CO¹³⁺ at a bond length of 0.15: bounding the mean inverse distance from the nucleus of charge 6 from both sides by a moment bootstrap

An electron moves around two fixed nuclei on the z axis: A, of charge 8, at z = −0.075, and B, of charge 6, at z = 0.075. Its distances are a from A and b from B. E is the ground-state energy. In atomic units, without the constant Coulomb energy between A and B,
  H = −∇²/2 + V, with V = −8/a − 6/b.
Take it as known from a trial state that E ≤ −70.5994. The trial state's other means are not bounds, however. The task is to bound the mean inverse distance from the nucleus of charge 6 in the exact state, without a basis set.

Use the prolate spheroidal coordinates λ = 20(a + b)/3 and μ = 20(a − b)/3, and let p = λ² − μ², so that λ ≥ 1, −1 ≤ μ ≤ 1 and V = 80μ/(3p) − 560λ/(3p). The lowest state is unique and has no nodes, so it is a function of λ and μ. With Δ = ∇²,
  |∇λ|² = 1600(λ² − 1)/(9p), |∇μ|² = 1600(1 − μ²)/(9p), ∇λ·∇μ = 0, Δλ = 3200λ/(9p), Δμ = −3200μ/(9p).
The quantity to bound is the mean of O = 40λ/(3p) + 40μ/(3p). In the trial state, which comes from a large variational calculation, this mean is about 7.73 (computed).

Let ψ be the lowest state, ⟨X⟩ the mean of X with weight |ψ|², and g = ∇ ln ψ. For any function f, ⟨f(H − E)⟩ = 0, which after integrating by parts reads
  ⟨f|g|²/2 + f(V − E) − Δf/4⟩ = 0.
For any vector field Y, integrating by parts gives
  ⟨Y·g + div Y/2⟩ = 0,
where div(h∇v) = ∇h·∇v + hΔv. Here Y and ∇f must stay bounded near the charges, have no jumps, and grow at most like a power, so that no boundary term is left. The bootstrap keeps a few of these identities, forgets that they come from a wave function, and allows any probability distribution of the configuration and of g that satisfies them. The bound is the most extreme mean of any allowed distribution. An identity that this distribution already satisfies can't improve it alone. One that it violates may not either, if other distributions tie with it. To prove a bound, add the identities with multipliers, so that f and Y become sums. Completing the square in g gives
  ⟨f(V − E) − Δf/4 + div Y/2 − |Y|²/(2f)⟩ ≤ 0, provided that f ≥ 0.
As f ≥ 0, this stays true with E raised to −70.5994. Call the function in these brackets U. Then if O + U ≥ C everywhere, ⟨O⟩ ≥ C, and if O − U ≤ C everywhere, ⟨O⟩ ≤ C. “Proved” means that this was verified rigorously for all configurations by Bernstein subdivision. Proved bounds are rounded outwards. Limits are for ε → 0⁺, and a vanishing probability can still add to a mean that is large there. The distributions are rounded, so they meet even the kept identities only to within about 3% of their terms.

Each round scans a list of 26 simple identities for single additions, taking each f with its matching Y. It also looks for groups, by adding all the identities up to some degree and, if they gain, dropping the least useful in turn. It sets aside additions that gain too little, are numerically doubtful, or would bring more than 6 new identities or 14 in all. Of the rest it keeps the one with the largest estimate of ln(old gap/new gap)/(n + 1), even if another has a better bound. Here n is the number of identities added, and the gap is to the trial state's mean of O. Any other additions shown are picked afterwards, and only if their bounds are worse and don't nearly tie. The tests on the distributions also come afterwards, and play no part in the choice.

First the lower bound. Start with (1) and (2):
  (1) f = 1: ⟨|g|²⟩/2 + 80⟨μ/p⟩/3 − 560⟨λ/p⟩/3 − E = 0.
  (2) Y = ∇λ: ⟨∇λ·g⟩ + 1600⟨λ/p⟩/9 = 0.
These alone give nothing beyond the range of O itself (computed).

Round 1. Some of the candidate identities:
  (3) f = λ: ⟨λ|g|²⟩/2 − 800⟨λ/p⟩/9 − 560⟨λ²/p⟩/3 + 80⟨λμ/p⟩/3 − E⟨λ⟩ = 0.
  (4) Y = λ∇λ: ⟨λ∇λ·g⟩ + 800⟨λ²/p⟩/3 − 800⟨1/p⟩/9 = 0.
  (5) Y = ∇μ: ⟨∇μ·g⟩ − 1600⟨μ/p⟩/9 = 0.
  (6) Y = μ²∇λ: ⟨μ²∇λ·g⟩ + 1600⟨λμ²/p⟩/9 = 0.
  (7) Y = μ∇λ: ⟨μ∇λ·g⟩ + 1600⟨λμ/p⟩/9 = 0.
Adding identities to those kept so far would give (computed):
  (3) and (4): ⟨O⟩ ≥ 3.4
  (5): ⟨O⟩ ≥ 6.4
  (6): no gain (meaning under about 1% of what is left to gain)
  (7): no gain
Keep (5). With f = 0.1666 and Y = 0.1∇λ + 0.1∇μ, ⟨O⟩ ≥ 6.42 is proved.
The allowed distribution with the smallest ⟨O⟩ is about this one (computed), which no wave function has:
  probability 0.902 at λ = 3, μ = −1 (on the axis, 0.15 from A), with g = −0.6∇λ − 0.6∇μ
  probability 0.051 at λ = 1, μ = −0.5 (between A and B, 0.038 from A), with g = −0.6∇λ − 0.6∇μ
  probability 0.047 at λ = 1, μ = 0 (between A and B, in the midplane), with g = −0.6∇λ − 0.6∇μ
  probability 0.18ε at λ = 1 + ε, μ = 1 (at B), with g = −0.6∇λ − 0.6∇μ

Round 2. Some of the candidate identities, tested on this distribution with E = −70.5994:
  (8) Y = λ∇μ: ⟨λ∇μ·g⟩ − 1600⟨λμ/p⟩/9 = 0.
    Here the left side is −10.5 + 50.2 ≈ 39.7.
  (9) f = μ: ⟨μ|g|²⟩/2 + 800⟨μ/p⟩/9 − 560⟨λμ/p⟩/3 + 80⟨μ²/p⟩/3 − E⟨μ⟩ = 0.
    Here the left side is −29.7 − 5.0 + 52.7 + 5.9 − 65.5 ≈ −41.6.
  (7) as above.
    Here the left side is 96.2 − 50.2 ≈ 46.0.
  (10) Y = μ∇μ: ⟨μ∇μ·g⟩ + 800⟨1/p⟩/9 − 800⟨μ²/p⟩/3 = 0.
    Here the left side is 2.7 + 28.2 − 58.6 ≈ −27.7.
  (3) as above.
    Here the left side is 90 − 48 − 228 − 8 + 198 ≈ 4.
  (4) as above.
    Here the left side is −289 + 325 − 28 ≈ 8.
  (11) f = λ²: ⟨λ²|g|²⟩/2 + 800⟨1/p⟩/9 − 800⟨λ²/p⟩/3 − 560⟨λ³/p⟩/3 + 80⟨λ²μ/p⟩/3 − E⟨λ²⟩ = 0.
    Here the left side is 263 + 28 − 325 − 607 − 26 + 580 ≈ −87.
  (12) Y = λ²∇λ: ⟨λ²∇λ·g⟩ + 3200⟨λ³/p⟩/9 − 1600⟨λ/p⟩/9 = 0.
    Here the left side is −870 + 1160 − 100 ≈ 190.
Adding identities to those kept so far would give (computed):
  (8): no gain
  (11) and (12): no gain
  (3), (4), (7), (8), (9) and (10): ⟨O⟩ ≥ 7.33
Keep (3), (4), (7), (8), (9) and (10). Leaving one of them out would give, for example (computed):
  (3), (4), (7), (9) and (10) alone: ⟨O⟩ ≥ 7.12
  (3), (7), (8), (9) and (10) alone: ⟨O⟩ ≥ 6.84
With f = 0.289 + 0.06733λ − 0.068μ and Y = (0.223 + 0.06λ − 0.07μ)∇λ + (0.027 + 0.05λ − 0.08μ)∇μ, ⟨O⟩ ≥ 7.31 is proved.
The allowed distribution with the smallest ⟨O⟩ is about this one (computed), which no wave function has:
  probability 0.51 at λ = 2.06, μ = 0.51 (0.12 from B), with g = −0.791∇λ − 0.23∇μ
  probability 0.29 at λ = 2.26, μ = −1 (on the axis, 0.095 from A), with g = −0.842∇λ − 0.432∇μ
  probability 0.2 at λ = 1.14, μ = −0.35 (0.059 from A), with g = −0.811∇λ − 0.288∇μ
  probability 0.25ε at λ = 1/ε + 1, μ = 0 (far away, in the midplane), with g = −0.891∇λ − 0.743∇μ

Round 3. Some of the candidate identities, tested on this distribution with E = −70.5994:
  (13) Y = λ²∇μ: ⟨λ²∇μ·g⟩ − 1600⟨λ²μ/p⟩/9 = 0.
    Here the left side is −26.4 + 28.6 ≈ 2.2.
  (14) Y = λμ∇λ: ⟨λμ∇λ·g⟩ + 800⟨λ²μ/p⟩/3 − 800⟨μ/p⟩/9 = 0.
    Here the left side is 39.7 − 42.9 + 5.8 ≈ 2.6.
  (15) Y = λμ∇μ: ⟨λμ∇μ·g⟩ + 800⟨λ/p⟩/9 − 800⟨λμ²/p⟩/3 = 0.
    Here the left side is −1.0 + 54.8 − 67.2 ≈ −13.4.
Adding identities to those kept so far would give (computed):
  (13): ⟨O⟩ ≥ 7.34
  (14): no gain
  (15): ⟨O⟩ ≥ 7.49
Keep (15). With f = 0.2266 + 0.0977λ − 0.0547μ and Y = (0.1844 + 0.087λ − 0.05μ)∇λ + (0.068 + 0.03λ − 0.037μ − 0.02λμ)∇μ, ⟨O⟩ ≥ 7.48 is proved.
The allowed distribution with the smallest ⟨O⟩ is about this one (computed), which no wave function has:
  probability 0.514 at λ = 2.08, μ = −0.67 (0.11 from A), with g = −0.855∇λ − 0.392∇μ
  probability 0.39 at λ = 1.44, μ = 0.27 (0.088 from B), with g = −0.84∇λ − 0.265∇μ
  probability 0.096 at λ = 3.2, μ = 1 (on the axis, 0.17 from B), with g = −0.852∇λ − 0.13∇μ
  probability 0.22ε at λ = 1/ε + 1, μ = 0 (far away, in the midplane), with g = −0.89∇λ − 0.307∇μ
  probability 0.096ε at λ = 1, μ = ε − 1 (at A), with g = −0.848∇λ − 0.409∇μ

Round 4. Some of the candidate identities, tested on this distribution with E = −70.5994:
  (16) f = λμ: ⟨λμ|g|²⟩/2 + 80⟨λμ²/p⟩/3 − 560⟨λ²μ/p⟩/3 − E⟨λμ⟩ = 0.
    Here the left side is −16.0 + 6.0 + 40.5 − 18.2 ≈ 12.3.
  (14) as above.
    Here the left side is 34.7 − 57.8 + 6.6 ≈ −16.5.
  (17) Y = μ²∇μ: ⟨μ²∇μ·g⟩ + 1600⟨μ/p⟩/9 − 3200⟨μ³/p⟩/9 = 0.
    Here the left side is −2.9 − 13.1 + 26.2 ≈ 10.2.
  (13) as above.
    Here the left side is −39.7 + 38.5 ≈ −1.2.
Adding identities to those kept so far would give (computed):
  (14) and (16): ⟨O⟩ ≥ 7.515
  (17): ⟨O⟩ ≥ 7.627
  (13): no gain
  (14): no gain
Keep (17). With f = 0.18803 + 0.0831λ − 0.1426μ and Y = (0.1451 + 0.074λ − 0.127μ)∇λ + (0.004 + 0.038λ − 0.039μ − 0.018λμ + 0.022μ²)∇μ, ⟨O⟩ ≥ 7.623 is proved.

Now the upper bound. Start with (1) and (2).
With f = 0.5 and Y = 0.6∇λ, ⟨O⟩ ≤ 29 is proved.
The allowed distribution with the largest ⟨O⟩ is about this one (computed), which no wave function has:
  probability 1 at λ = 3, μ = 1 (on the axis, 0.15 from B), with g = −1.2∇λ
  probability 1.6ε at λ = 1 + ε, μ = 1 (at B), with g = −1.2∇λ

Round 1. Some of the candidate identities, tested on this distribution with E = −70.5994:
  (10) as above.
    Here the left side is 0 + 82 − 247 ≈ −165.
  (8) as above.
    Here the left side is 0 − 209 ≈ −209.
  (15) as above.
    Here the left side is 0 + 104 − 313 ≈ −209.
  (5) as above.
    Here the left side is 0 − 164 ≈ −164.
Adding identities to those kept so far would give (computed):
  (10): ⟨O⟩ ≤ 9.5
  (8): ⟨O⟩ ≤ 24.7
  (15): ⟨O⟩ ≤ 11.6
  (5): ⟨O⟩ ≤ 21.4
Keep (10). With f = 0.5 and Y = 0.46∇λ − 0.17μ∇μ, ⟨O⟩ ≤ 9.54 is proved.
The allowed distribution with the largest ⟨O⟩ is about this one (computed), which no wave function has:
  probability 0.55 at λ = 1.69, μ = 0.63 (0.080 from B), with g = −0.92∇λ + 0.21∇μ
  probability 0.45 at λ = 1.68, μ = −0.62 (0.080 from A), with g = −0.92∇λ − 0.21∇μ

Round 2. Some of the candidate identities, tested on this distribution with E = −70.5994:
  (3) as above.
    Here the left side is 97 − 61 − 216 + 1 + 119 ≈ −60.
  (11) as above.
    Here the left side is 163 + 36 − 309 − 365 + 2 + 201 ≈ −272.
  (7) as above.
    Here the left side is −8.66 + 8.15 ≈ −0.51.
  (9) as above.
    Here the left side is 4.04 + 2.35 − 8.56 + 4.26 + 4.77 ≈ 6.86.
Adding identities to those kept so far would give (computed):
  (3) and (11): ⟨O⟩ ≤ 8.58
  (7): no gain
  (7) and (9): ⟨O⟩ ≤ 9.35
Keep (3) and (11). Leaving one of them out would give, for example (computed):
  (3) alone: no gain
  (11) alone: no gain
With f = 0.545 − 0.039λ + 0.005λ² and Y = 0.44∇λ − 0.17μ∇μ, ⟨O⟩ ≤ 8.62 is proved.
The allowed distribution with the largest ⟨O⟩ is about this one (computed), which no wave function has:
  probability 0.38 at λ = 3.22, μ = 0.53 (0.20 from B), with g = −0.934∇λ + 0.19∇μ
  probability 0.32 at λ = 1.34, μ = −0.64 (0.053 from A), with g = −0.877∇λ − 0.22∇μ
  probability 0.3 at λ = 1.51, μ = 0.62 (0.067 from B), with g = −0.884∇λ + 0.21∇μ

Round 3. Some of the candidate identities, tested on this distribution with E = −70.5994:
  (9) as above.
    Here the left side is 15.1 − 2.6 − 2.7 + 4.4 + 12.9 ≈ 27.1.
  (7) as above.
    Here the left side is −32.5 + 2.6 ≈ −29.9.
  (4) as above.
    Here the left side is −275 + 311 − 38 ≈ −2.
  (18) f = μ²: ⟨μ²|g|²⟩/2 − 800⟨1/p⟩/9 + 800⟨μ²/p⟩/3 − 560⟨λμ²/p⟩/3 + 80⟨μ³/p⟩/3 − E⟨μ²⟩ = 0.
    Here the left side is 18.7 − 37.9 + 44.3 − 47.2 − 0.5 + 24.9 ≈ 2.3.
  (15) as above.
    Here the left side is 9.5 + 59.5 − 67.4 ≈ 1.6.
  (6) as above.
    Here the left side is −40.4 + 44.9 ≈ 4.5.
  (5) as above.
    Here the left side is −0.78 + 5.28 ≈ 4.50.
  (8) as above.
    Here the left side is 1.29 − 2.57 ≈ −1.28.
Adding identities to those kept so far would give (computed):
  (15): no gain
  (4), (6), (7), (9) and (18): ⟨O⟩ ≤ 8.24
  (5): ⟨O⟩ ≤ 8.54
  (8): no gain
Keep (4), (6), (7), (9) and (18). Leaving one of them out would give, for example (computed):
  (4), (7), (9) and (18) alone: ⟨O⟩ ≤ 8.43
  (4), (6), (7) and (9) alone: ⟨O⟩ ≤ 8.39
With f = 0.5345 − 0.086λ + 0.022μ + 0.005λ² + 0.03μ² and Y = (0.406 − 0.04λ + 0.016μ + 0.032μ²)∇λ − 0.115μ∇μ, ⟨O⟩ ≤ 8.26 is proved.

Round 4. Some of the candidate identities:
  (19) f = λ³: ⟨λ³|g|²⟩/2 + 800⟨λ/p⟩/3 − 1600⟨λ³/p⟩/3 − 560⟨λ⁴/p⟩/3 + 80⟨λ³μ/p⟩/3 − E⟨λ³⟩ = 0.
  (20) Y = λ³∇λ: ⟨λ³∇λ·g⟩ + 4000⟨λ⁴/p⟩/9 − 800⟨λ²/p⟩/3 = 0.
Adding identities to those kept so far would give (computed):
  (5): ⟨O⟩ ≤ 8.22
  (8): no gain
  (13): no gain
  (5), (8) and (17): ⟨O⟩ ≤ 7.99
  (19) and (20): no gain
Keep (5), (8) and (17). Leaving one of them out would give, for example (computed):
  (5) and (17) alone: ⟨O⟩ ≤ 8.11
  (5) and (8) alone: ⟨O⟩ ≤ 8.21
With f = 0.5255 − 0.0807λ + 0.148μ + 0.0051λ² + 0.024μ² and Y = (0.4015 − 0.036λ + 0.13μ + 0.025μ²)∇λ + (0.11 − 0.03λ − 0.102μ − 0.036μ²)∇μ, ⟨O⟩ ≤ 8.01 is proved.

Together, 7.623 ≤ ⟨O⟩ ≤ 8.01.